Ground-state energy of soft matter in 8 dimensions with the flat-topped repulsion exp(−(r/1.06)³)

Identical classical particles lie in 8 dimensions at mean density 1, with the pair energy v(r) = exp(−(r/1.06)³). They may coincide. Bound e₀, the infimum of the energy per particle e over all periodic configurations, with any cell and any number of particles in it.

Bounds are rounded outwards (lower ones down, upper ones up). Unless stated otherwise, gaps come from the printed bounds.

Poisson summation gives, for any smooth and rapidly falling radial h,
e = [ĥ(0) − h(0)]/2 + ½ Σ n (v − h)(r) + ½ Σ m ĥ(k),
where n is the mean number of partners at distance r, m ≥ 0 is the Bragg intensity at |k| > 0 (1 for each reciprocal vector of a lattice), and transforms use exp(−2πik·x). The first term is Cohn and Kumar's bound if h ≤ v and ĥ ≥ 0. Numerically v̂(0) = 25.9548, and v̂ dips to −0.035 at k = 1.06, so h = v isn't allowed. The E₈ crystal has its first Bragg shell at 1.414, and putting that at the dip would take (1.414/1.06)⁸ = 10 particles per site.

The best trial crystal from a wider scan, and four of its rivals, with each pair on a site costing v(0) = 1. Both v and e use the unrounded r, and e covers all shells, with the tail bounded.
crystal | per site | first three r (n) on other sites | v(r) | e, at most
E₈ | 10 | 1.886 (2400), 2.667 (21600), 3.266 (67200) | 0.00358, 1.21×10⁻⁷, <10⁻¹² | 8.80096
E₈ | 9 | 1.861 (2160), 2.632 (19440), 3.224 (60480) | 0.00446, 2.24×10⁻⁷, <10⁻¹² | 8.8153
E₈ | 11 | 1.908 (2640), 2.699 (23760), 3.306 (73920) | 0.00292, 6.8×10⁻⁸, <10⁻¹² | 8.8541
E₈ | 8 | 1.834 (1920), 2.594 (17280), 3.177 (53760) | 0.00563, 4.34×10⁻⁷, 2.0×10⁻¹² | 8.910
E₈ | 12 | 1.929 (2880), 2.729 (25920), 3.342 (80640) | 0.00241, 3.9×10⁻⁸, <10⁻¹² | 8.965

A certificate of degree 3. With x = 0.6πr² and y = πk²/0.6, the transform takes x, x², x³ times e⁻ˣ to 4 − y, 20 − 10y + y², 120 − 90y + 18y² − y³ times 0.6^(−4) e⁻ʸ. So
h = (0.998 + 0.0726x + 0.152x² − 0.0185x³) e⁻ˣ has
ĥ = 0.6^(−4) (2.1084 + 0.0724y − 0.181y² + 0.0185y³) e⁻ʸ.
Interval arithmetic proves h ≤ v and ĥ ≥ 0. It's nearly tight at r = 0 (v = 1.000, h = 0.9980), r = 1.99 (v = 0.001338, h = 0.001326) and k = 1.1 (ĥ = 8.9×10⁻⁵). With ĥ(0) = 16.269 it gives e₀ ≥ 7.6.

Higher degrees, verified in the same way, with the best of five widths. Gaps are relative to the correlation energy, 4.176, by which the upper bound undercuts the 12.977 of uncorrelated particles. The shells (uncertified) are the first with a weight over 0.001 in the relaxed optimum, the cheapest n, m ≥ 0 that obey Poisson's formula to that degree. No configuration need have them.
degree | x/πr² | r (n) | k (m) | lower bound | gap | seconds (for that width)
3 | 0.6 | 0 (9.71), 1.993 (4338) | 1.098 (391) | 7.68 | 27% | 0.02
7 | 0.6 | 0 (9.06), 1.904 (2677), 2.791 (3.96×10⁴) | 1.069 (265), 1.562 (3728) | 8.590 | 5.1% | 0.04
15 | 0.6 | 0 (8.72), 1.881 (2351), 2.667 (2.22×10⁴) | 1.065 (242), 1.511 (2274) | 8.7836 | 0.42% | 0.04
27 | 0.6 | 0 (8.7), 1.879 (2327), 2.657 (2.10×10⁴) | 1.065 (240), 1.506 (2164) | 8.79708 | 0.093% | 0.1
41 | 0.8 | 0 (8.69), 1.879 (2326), 2.657 (2.09×10⁴) | 1.065 (240), 1.506 (2160) | 8.79758 | 0.081% | 0.2
So 8.79758 ≤ e₀ ≤ 8.80096.

The gap, from unrounded values, shell by shell in the best trial state:
shell | n or m | share of gap
r = 0 | 9 | 0.2%
r = 1.886 | 2400 | 38.3%
r = 2.667 | 21600 | 10.1%
k = 1.061 | 240 | 34.5%
k = 1.5 | 2160 | 10.3%
k = 1.837 | 6720 | 2.1%
Farther shells supply 4.5%.

The last h also proves e₀ ≥ 9.29758ρ − 0.5 at every density ρ. If no two particles are closer than r₀, h ≤ v is only needed beyond it, and degree 41 gives e ≥ 8.8117 for r₀ = 0.05. So no configuration that keeps all particles 0.05 apart can reach e₀.